A two-dimensional donor in a quarter disc: Temple and Lehmann bounds

In effective atomic units, H = −½∇² − 1/r acts in the 2D continuum region r < 2, 0 < φ < π/2, with ψ = 0 at r = 2 and ψ = 0 on the flat part of the boundary. Enclose E, the lowest level with the angular factor sin 2φ. Levels are counted within that sector.

Bounds, including intermediate ones, are rounded outwards (lower ones down, upper ones up). Gaps and percentages come from the printed numbers.

If E < ρ ≤ E₂, the second level, then (H − E)(H − ρ) ≥ 0. That gives Temple's E ≥ ⟨H⟩ − variance/(ρ − ⟨H⟩) whenever ⟨H⟩ < ρ. Removing the wall at r = 2 lowers every level, to the Coulomb level n = 2 + 3/2 = 7/2, so E₂ ≥ −1²/(2·3.5²) ≥ −0.04082. A share 0.095 of the kinetic energy holds −1/r above its level n = 5/2, −0.08/0.095. The other 0.905 sees the empty cavity, whose second level exceeds 8.856, so E₂ ≥ 0.905·8.856 − 0.08/0.095 ≥ 7.172. The tangent 1/r ≤ (15/32)/r² + 8/15 turns the empty cavity's Bessel order 2 into 7/4. That function's second positive zero exceeds 8.073, so E₂ ≥ 8.073²/8 − 8/15 ≥ 7.613. Rounding down, take ρ = 7.6.

The angular factor is an eigenfunction of the angular Laplacian with eigenvalue −4. Put r = 2x and write the radial function as r² f(x). On 0 < x < 1,
  Hf = [−x f″ − 5f′ − 4f]/(8x).
The measure is x⁵ dx, and f needs f(1) = 0. The first three basis functions are
  f₁ = 1 − x,  Hf₁ = (1/8)/x + 1/2
  f₂ = x − x²,  Hf₂ = −(5/8)/x + 1 + ½x
  f₃ = x² − x³,  Hf₃ = −3/2 + (17/8)x + ½x²
i, j | ⟨fᵢ, fⱼ⟩ | ⟨fᵢ, Hfⱼ⟩ | ⟨Hfᵢ, Hfⱼ⟩
1, 1 | 1/168 | 9/560 | 271/3840
1, 2 | 1/252 | 1/84 | 649/8960
2, 2 | 1/360 | 5/504 | 151/1792
1, 3 | 1/360 | 37/4032 | 991/13440
2, 3 | 1/495 | 167/20160 | 367/4032
3, 3 | 1/660 | 29/3960 | 16507/161280

Alone, f₁ has ⟨H⟩ = 27/10 ≈ 2.700 and variance 4.566. Subtracting 4.566/4.9 ≈ 0.932 gives E ≥ 1.768.
The 2×2 secular equation 10ε² − 117ε + 225 = 0 has roots 2.4262 and 9.2739 (rounded up), so E ≤ 2.4262. Lehmann's vector, which maximizes the Temple bound, is near
  f = 11f₁ − 8f₂ = 11 − 19x + 8x²,
  Hf = (51/8)/x − 5/2 − 4x,
with ⟨H⟩ = 2441/1006 ≈ 2.42644 and variance 0.04398. Subtracting 0.04398/5.174 ≈ 0.00850 gives E ≥ 2.41794.
The 3×3 secular equation 896ε³ − 27552ε² + 205612ε − 349261 = 0 has roots 2.4239, 7.8565 and 20.470 (rounded up), so E ≤ 2.4239. Lehmann's vector is near
  f = 10f₁ − f₂ − 5f₃ = 10 − 11x − 4x² + 5x³,
  Hf = (15/8)/x + 23/2 − (89/8)x − (5/2)x²,
with ⟨H⟩ = 80635/33148 ≈ 2.43258 and variance 0.06460. Subtracting 0.06460/5.167 ≈ 0.01250 gives E ≥ 2.4200.

More polynomials close the gap, which is given relative to Δ = E₂ − E ≈ 5.34:
functions | Ritz upper | Temple with Ritz's vector | Lehmann lower | gap/Δ | seconds
1 | 2.71 | 1.76 | 1.76 | 0.18 | 0.001
2 | 2.4262 | 2.4174 | 2.4179 | 0.0016 | 0.002
3 | 2.4239 | 2.4134 | 2.4200 | 7.3e-4 | 0.003
4 | 2.4228644 | 2.4228526 | 2.4228551 | 1.7e-6 | 0.004
6 | 2.4228632763 | 2.4228632655 | 2.4228632719 | 8.2e-10 | 0.006

The lower bound that each floor gives, with three functions (the last is min Hψ/ψ for a polynomial with one node):
floor | ρ | Lehmann
free atom | −0.04082 | no bound
shared kinetic energy | 7.172 | 2.41920
inverse-square tangent | 7.613 | 2.42011
local energy | 7.76 | 2.42057
At ρ = 7.6, raising the lower bound from 2.4200 to 2.4228632719 closes 73% of the 3-function gap.

Local-energy bounds on the same level as the outer wall moves:
outer wall's r | lower | upper
1.4 | 5.4853 | 5.4854
1.8 | 3.1005 | 3.1006
2 | 2.4228 | 2.4229
2.6 | 1.2753 | 1.2754